An exciton in a polarizable monolayer in a magnetic field

The Rytova–Keldysh attraction with screening length r₀ = 25 is v = ∫₀^∞ e^(−t) dt/√(r² + 625t²). In excitonic units the relative motion in the continuum plane has H = −½∇² + V, with V = −v + 0.005r² for equal masses and zero pseudomomentum in a field B = 0.2. Enclose E, the second level with angular momentum m = 0.

Bounds are rounded outwards (lower ones down, upper ones up), and coefficients so as to lower each tangent and raise the parabola. Gaps and percentages come from the printed numbers.

Near 0, v ≈ 0.04 ln(28.07/r) + 0.0016r, and far out v ≈ 1/r − 625/r³. Since V ≥ −1/r, the Coulomb level with one node, n = 3/2, gives E ≥ −1²/(2·1.5²) = −2/9. V is convex in 1/r, so it lies above its tangent at r = 3.7, 0.1542 − 0.6369/r. Hence E ≥ 0.1542 − 0.6369²/(2·1.5²) ≥ 0.064. V is concave in r², so it lies below the parabola −0.0914 + 0.005623r² that touches at r = 5.2. Its frequency is ω = √0.011246, so E ≤ −0.0914 + 3ω ≤ 0.2268.

Some values, each from the unrounded v:
r | r·v | V | tangent | parabola
0.1 | 0.0226 | −0.226 | −6.21 | −0.0913
0.5 | 0.0809 | −0.161 | −1.12 | −0.0900
1 | 0.135 | −0.130 | −0.483 | −0.0858
2 | 0.217 | −0.0886 | −0.164 | −0.0689
4 | 0.334 | −0.00357 | −0.00503 | −0.00143
5 | 0.379 | 0.0491 | 0.0268 | 0.0492
7 | 0.454 | 0.180 | 0.0632 | 0.184
10 | 0.538 | 0.446 | 0.0905 | 0.471
20 | 0.705 | 1.96 | 0.122 | 2.16

Temple's E ≥ ⟨H⟩ − variance/(ρ − ⟨H⟩) needs a floor ρ under all but two levels of m = 0. The tangent at r = 5, with n = 5/2, gives 0.3329 − 1.42²/(2·2.5²) ≥ 0.1715, which is below E. Counting nodes in a staircase below V gives ρ = 0.416.

Lehmann's and Ritz's bounds from (1 + αr)exp(−αr), with a geometric sequence of α chosen afresh in each row. The moments (uncertified) are Ritz's, and the variance is that of the mixture with the highest Temple bound. Gaps are relative to the last ⟨v⟩.
functions | first α | ratio | ⟨r⟩ | ⟨v⟩ | variance | lower | upper | gap/⟨v⟩ | seconds, given the α
2 | 0.54 | 1.2 | 4.91 | 0.0897 | 0.020 | 0.12 | 0.25 | 1.5 | 0.2
3 | 0.63 | 1.3 | 4.89 | 0.0865 | 0.0063 | 0.193 | 0.224 | 0.36 | 0.05
4 | 0.7 | 1.3 | 4.88 | 0.0859 | 0.0026 | 0.206 | 0.219 | 0.15 | 0.05
6 | 0.6 | 1.2 | 4.82 | 0.0860 | 5.7e-4 | 0.2129 | 0.2150 | 0.024 | 0.08
9 | 0.6 | 1.2 | 4.79 | 0.0860 | 1.7e-4 | 0.21400 | 0.21428 | 0.0033 | 0.1
13 | 0.5 | 1.2 | 4.79 | 0.0860 | 2.4e-6 | 0.2142342 | 0.2142437 | 1.1e-4 | 0.1
18 | 0.3 | 1.2 | 4.79 | 0.0860 | 7.6e-7 | 0.2142396 | 0.2142431 | 4.1e-5 | 0.2

So 0.2142396 ≤ E ≤ 0.2142431. Half of the variance comes from r < 2.2 with two functions, and from r < 7.8 with 18. Relative to ⟨v⟩, the earlier lower bounds fall short of the best upper one by 508% (Coulomb) and 175% (tangent).

Varying r₀:
r₀ | tangent | parabola | lower | upper
8.75 | −0.0014 | 0.1797 | 0.148189 | 0.148197
17.5 | 0.0441 | 0.2118 | 0.194370 | 0.194378
25 | 0.064 | 0.2268 | 0.214239 | 0.214244
35 | 0.0803 | 0.2396 | 0.230381 | 0.230393
70 | 0.1052 | 0.261 | 0.256136 | 0.256153